The spin of four strongly repelling electrons on an eight-dot piece of the triangular lattice

The dots, with one orbital each, lie on a triangular grid:

 1   2   3   4
   5   6   7
 8

The 12 nearest-neighbour bonds are 1–2–3–4, 5–6–7, 1–5, 2–5, 2–6, 3–6, 3–7, 4–7 and 5–8. The Hamiltonian is H = −t Σ hᵢⱼ + U Σ nᵢ↑nᵢ↓, where hᵢⱼ = Σσ (c†ᵢσ cⱼσ + h.c.) hops along a bond. Here t = −1, so energies are in units of |t|.

This finite Hubbard model holds four electrons, and E(S) is its lowest energy with total spin S. Which spin does the ground state have at large U, and from which U on can that be proved?

Each U that suffices for the proof is rounded up, as are bounds marked ≤, and any U up to which a trial state wins is rounded down. Ratios and percentages come from the printed numbers.

The one-electron levels are −2, −1.75324, −1.21253, −0.63190, 0, 0.35605, 1.84863 and 3.39299. The fully polarized state fills the lowest four, for an energy of −5.5977 at any U. Let T be the hopping, P project on states with no doubly occupied dot, and Q = 1 − P. At U = ∞ only PTP is left.

S | multiplets in P | in Q | lowest of T | lowest of PTP
0 | 140 | 196 | −7.5065 | −5.5140
1 | 210 | 168 | −6.9658 | −5.5477
2 | 70 | 0 | −5.5977 | −5.5977

The quintet wins at U = ∞, and since that state feels no repulsion, its energy E* ≈ −5.5977 is an upper bound at every U. For another spin, let γ be the height of PTP above E*, and κ the depth of T below E*, so that Q(H − E*)Q ≥ U − κ. With B = QTP, the Schur complement shows that this spin lies above E* once U > κ + ‖B(PTP − E*)⁻¹B†‖, and more crudely once U > κ + ‖B‖²/γ. For S = 0 the crude value is about 1.9088 + 23.07/0.0837. Keeping all of QHQ gives the exact U at which the spin passes E*. Each value is rounded up and verified (0.1 s in all), and covers every larger U.

S | κ | γ | ‖B‖² | U that suffices: crude | with the resolvent | with all of QHQ
0 | 1.9088 | 0.0837 | 23.07 | 278 | 41.2 | 36.6
1 | 1.3681 | 0.0500 | 15.92 | 320 | 39 | 34.8

So the ground state is a quintet for every U ≥ 36.6. The crude test asks for 8.7 times that, and the resolvent for 1.13 times. The limit is set by S = 0, although S = 1 comes closer at U = ∞. Trial states show where full polarization fails. Moving the top electron to the lowest orbital with its spin reversed gains 1.3681, and costs U times the double occupancy Σ⟨nᵢ↑⟩⟨nᵢ↓⟩ = 0.278×0.077 + 0.424×0.077 + 0.379×0.077 + 0.527×0.308 + 0.383×0.308 + 0.353×0.077 + 0.218×0.077 ≈ 0.407. A Gutzwiller factor g on the doubly occupied amplitudes trades one for the other.

g | ⟨T⟩ − E* ≤ | double occupancy ≤ | beats E* for U <
1 | −1.3681 | 0.40697 | 3.36
0.7 | −1.2180 | 0.25165 | 4.84
0.5 | −0.8927 | 0.14644 | 6.09
0.3 | −0.3401 | 0.05817 | 5.84
0.2 | 0.0194 | 0.02672 | never

The best state with one reversed spin beats E* up to U = 34.7, and one with S = 0 up to 36.5. The threshold for full polarization therefore lies between 36.5 and 36.6. The table's best Gutzwiller state gets to 17% of the latter. Uncertified values of E(S) − E*, for the spins that depend on U, are:

U | S = 0 | S = 1
1 | −1.380 | −1.020
2 | −1.016 | −0.772
5 | −0.483 | −0.381
10 | −0.215 | −0.155
20 | −0.068 | −0.039
50 | 0.022 | 0.015
100 | 0.053 | 0.033

Other electron numbers N < 8 go the same way. Near ties at U = ∞ are left undecided.

N | E* | other S | κ | γ | ‖B‖² | U with the resolvent | with all of QHQ
2 | −3.7532 (S = 1) | 0 | 0.2468 | 0.2910 | 14.26 | 5.65 | 1.65
3 | −4.9658 (S = 3/2) | 1/2 | 0.7874 | 0.0694 | 15.58 | 28.1 | 24
5 | −5.5977 (S = 5/2) | 1/2 | 3.1213 | 0.0551 | 23.77 | 89.2 | 83.9
5 | the same | 3/2 | 2.0000 | 0.0304 | 16.04 | 93.9 | 89.6
6 | −5.242 (S = 2 or 3, within 0.01) | – | – | – | – | – | –
7 | −3.393 (S = 5/2 or 7/2, within 0.01) | – | – | – | – | – | –